Bazley's bounds for two particles in a two-dimensional trap, with Rydberg-dressed repulsion

Two particles in ℝ² have H = ½(p₁² + p₂² + r₁² + r₂²) + V in oscillator units, with V = 100/(1 + r⁶) at distance r. E is the second level with relative angular momentum 2 (as for bosons) and an unexcited centre of mass.

Bounds are rounded outwards (lower ones down, upper ones up). Gaps and other percentages come from the printed numbers.

Write the state as f(r) times the free r² exp(−r²/4). On f, H = 4 + K + V, and means ⟨…⟩ have the weight r⁵ exp(−r²/2). Here Krᵏ = k rᵏ − k(k + 4) rᵏ⁻², so Kr² = −12 + 2r². ⟨Krᵏ⟩ = 0 gives ⟨r²⟩ = 6, ⟨r⁴⟩ = 48, ⟨r⁶⟩ = 480, ⟨r⁸⟩ = 5760 and ⟨r¹⁰⟩ = 80640.

K has eigenfunctions f₀ = 1 and f₁ = 1 − (1/6)r², at 0 and 2, and ⟨f₁²⟩ = ⟨1 − (1/3)r² + (1/36)r⁴⟩ = 1 − 2 + 4/3 = 1/3. If P projects on the first n, Schwarz's inequality gives Bazley's V ≥ P(PV⁻¹P)⁻¹P. K plus this smaller operator is an n × n matrix with all other levels untouched, so its levels are lower bounds. V⁻¹ = (1 + r⁶)/100 needs
⟨f₀|1 + r⁶|f₀⟩ = ⟨1 + r⁶⟩ = 1 + 480 = 481
⟨f₀|1 + r⁶|f₁⟩ = ⟨1 − (1/6)r² + r⁶ − (1/6)r⁸⟩ = 1 − 1 + 480 − 960 = −480
⟨f₁|1 + r⁶|f₁⟩ = ⟨1 − (1/3)r² + (1/36)r⁴ + r⁶ − (1/3)r⁸ + (1/36)r¹⁰⟩ = 2401/3.
Normalized, V⁻¹ ≈ [[4.810, −8.314], [−8.314, 24.01]], which is inverted before rounding.
For n = 2, inverting and adding K gives [[0.518, 0.179], [0.179, 2.104]], with second eigenvalue 1.311 + √(0.793² + 0.179²) ≈ 2.124 < 4, so E − 4 ≥ 2.123.

Rayleigh–Ritz in the same functions gives upper bounds. Here are the bounds on E − 4, with gaps relative to V's shift of this level, about 1.22.
n | lower | upper | gap
2 | 2.123 | 10.887 | 718%
3 | 2.494 | 3.268 | 63%
4 | 2.925 | 3.254 | 27%
8 | 3.201 | 3.235 | 2.8%
16 | 3.2169 | 3.2232 | 0.52%
32 | 3.22261 | 3.22292 | 0.025%
The last step divides the gap by 0.52/0.025 ≈ 21, and 93% of the rest is the lower bound's, measured from the middle of the final enclosure. Inner projections and Rayleigh–Ritz on 24 powers of r, odd ones included (0.32 s), give 3.2228955 ≤ E − 4 ≤ 3.2229020. Altogether 7.2228955 ≤ E ≤ 7.2229020.